Enclosing the natural occupation numbers of the guanine radical cation

The guanine radical cation, C₅H₅N₅O⁺, has the SMILES Nc1nc2[nH]cnc2c(=O)[nH]1 when neutral, whose order numbers its heavy atoms. It is held planar, with these (y, z) in Å: N1 (0.53, 2.82), C2 (0.14, 1.55), N3 (1.13, 0.61), C4 (0.69, −0.63), N5 (1.43, −1.78), C6 (0.54, −2.82), N7 (−0.74, −2.42), C8 (−0.68, −1.09), C9 (−1.74, −0.09), O10 (−2.94, −0.25), N11 (−1.18, 1.24), H on N1 (1.53, 3.01), H on N1 (−0.11, 3.60). The other hydrogens lie on the outer bisectors, with N–H = 1.01 Å and C–H = 1.09 Å. Ĥ is the Coulomb Hamiltonian of 7 of its 13 valence π electrons (70 electrons in all are frozen) in 8 orbitals: π₄² π₅² π₆² π₇¹ of Hartree–Fock (ROHF) in 6-31G, and the 4 virtual π combinations closest to the STO-3G space. Its rounded integrals define a finite-basis problem, not the continuum one. Energies are in mEh, with totals counted from E(ROHF) = −538.872 Eh. The spin-averaged Fock levels are π₄ −636 (26% on N7), π₅ −618 (32% on N11), π₆ −607 (27% on N1), π₇ −361 (30% on C8), π₈ −3 (38% on C2), π₉ 15 (33% on C9), π₁₀ 84 (27% on C6) and π₁₁ 202 (23% on C8). Percentages are uncertified weights of orbitals on atoms and, below, of vectors in excitations i → a of the ROHF determinant (only the largest are listed).

ψ is the lowest of 2352 ²A″ states (in Cs), and n₁ ≥ … ≥ n₈ are the eigenvalues of its spin-summed one-electron density matrix. Given sharp floors L under its energy and β under the next level, bound them from the energies E and occupations of trial states φ: configuration interaction truncated by excitation rank. Bounds are rounded outwards. Widths are taken from the printed bounds; other table entries, intermediate steps and diagnostics use unrounded values.

As an exception, sums of occupations come from their rounded bounds. The margin (±) from Weyl's inequality is rounded up.

The second ²A″ level (46% π₆ → π₇), rounded down, is β = 79. A verified Cholesky factorization of Ĥ − β plus a rank-one term proves that only ψ lies below it (this step needs the whole matrix, and is not timed below). A converged Temple bound gives L ≈ −43.133. By Eckart, the angle between φ and ψ has sin²θ ≤ (E − L)/(β − L). Half of any orbital's occupation is a probability, sin²α, and no measurement separates two states by more than their angle, so α moves by at most θ. By min–max this holds for each n_k.

CISDT lies 0.72833 above L, so θ ≤ arcsin √(0.72833/122.133) ≈ 0.07731. Its n₅ = 0.0329 has α = 0.1286, so ψ's lies between 2 sin²(0.1286 − θ) and 2 sin²(0.1286 + θ), in [0.005, 0.084]. Its n₃ = 1.9611 has α = 1.4308, so ψ's lies between 2 sin²(1.4308 − θ) and 2 sin²(1.4308 + θ), in [1.907, 1.993]. Weyl's inequality with the trace distance gives only n₅ = 0.0329 ± 0.155, which does not even prove it positive. The last column divides by the uncertified true n₅ = 0.0345.
φ | dimension | ms to find φ | E − L | θ ≤ | true θ (uncertified) | n₃ of φ | of ψ | n₅ of φ | of ψ | width/n₅
ROHF | 1 | <0.1 | 43.1 | 0.637 | 0.25 | 2 | [1.293, 2] | 0 | [0, 0.707] | 20
CIS | 32 | 0.3 | 37.3 | 0.586 | 0.22 | 1.9932 | [1.279, 2] | 0.0068 | [0, 0.721] | 21
CISD | 278 | 4 | 1.94 | 0.127 | 0.041 | 1.9635 | [1.866, 2] | 0.0306 | [0, 0.123] | 3.6
CISDT | 984 | 110 | 0.728 | 0.0774 | 0.021 | 1.9611 | [1.907, 1.993] | 0.0329 | [0.005, 0.084] | 2.3
CISDTQ | 1835 | 870 | 0.0197 | 0.0128 | 0.0030 | 1.9594 | [1.951, 1.967] | 0.0344 | [0.028, 0.042] | 0.41
CISDTQ5 | 2264 | 2000 | 0.00247 | 0.00451 | 0.00095 | 1.9593 | [1.9567, 1.9618] | 0.0345 | [0.0321, 0.0369] | 0.14

With CISDTQ5's θ ≤ 0.00451:
occupation | φ's natural orbital | in φ | α | in ψ
n₁ | 43% π₆ | 1.9794 | 1.4691 | [1.9775, 1.9812]
n₂ | 63% π₅ | 1.9690 | 1.4459 | [1.9666, 1.9712]
n₃ | 52% π₆ | 1.9593 | 1.4276 | [1.9567, 1.9618]
n₄ | 100% π₇ | 1.0011 | 0.7859 | [0.992, 1.011]
n₅ | 74% π₉ | 0.0345 | 0.1317 | [0.0321, 0.0369]
n₆ | 47% π₈ | 0.0261 | 0.1144 | [0.0240, 0.0282]
n₇ | 50% π₈ | 0.0172 | 0.0930 | [0.0156, 0.0190]
n₈ | 87% π₁₁ | 0.0135 | 0.0822 | [0.0120, 0.0150]

The weak occupations, from n₅ on, add up to [0.083, 0.100], while 7 less the others gives [0.074, 0.108]. Between 0.02 and 1.98, a common rule for choosing active orbitals, lie n₂ to n₆, and n₁ remains undecided. Lowering L by 0.1 would widen n₅ to [0.021, 0.052], by 1 to [0.003, 0.097] and by 10 to [0, 0.319].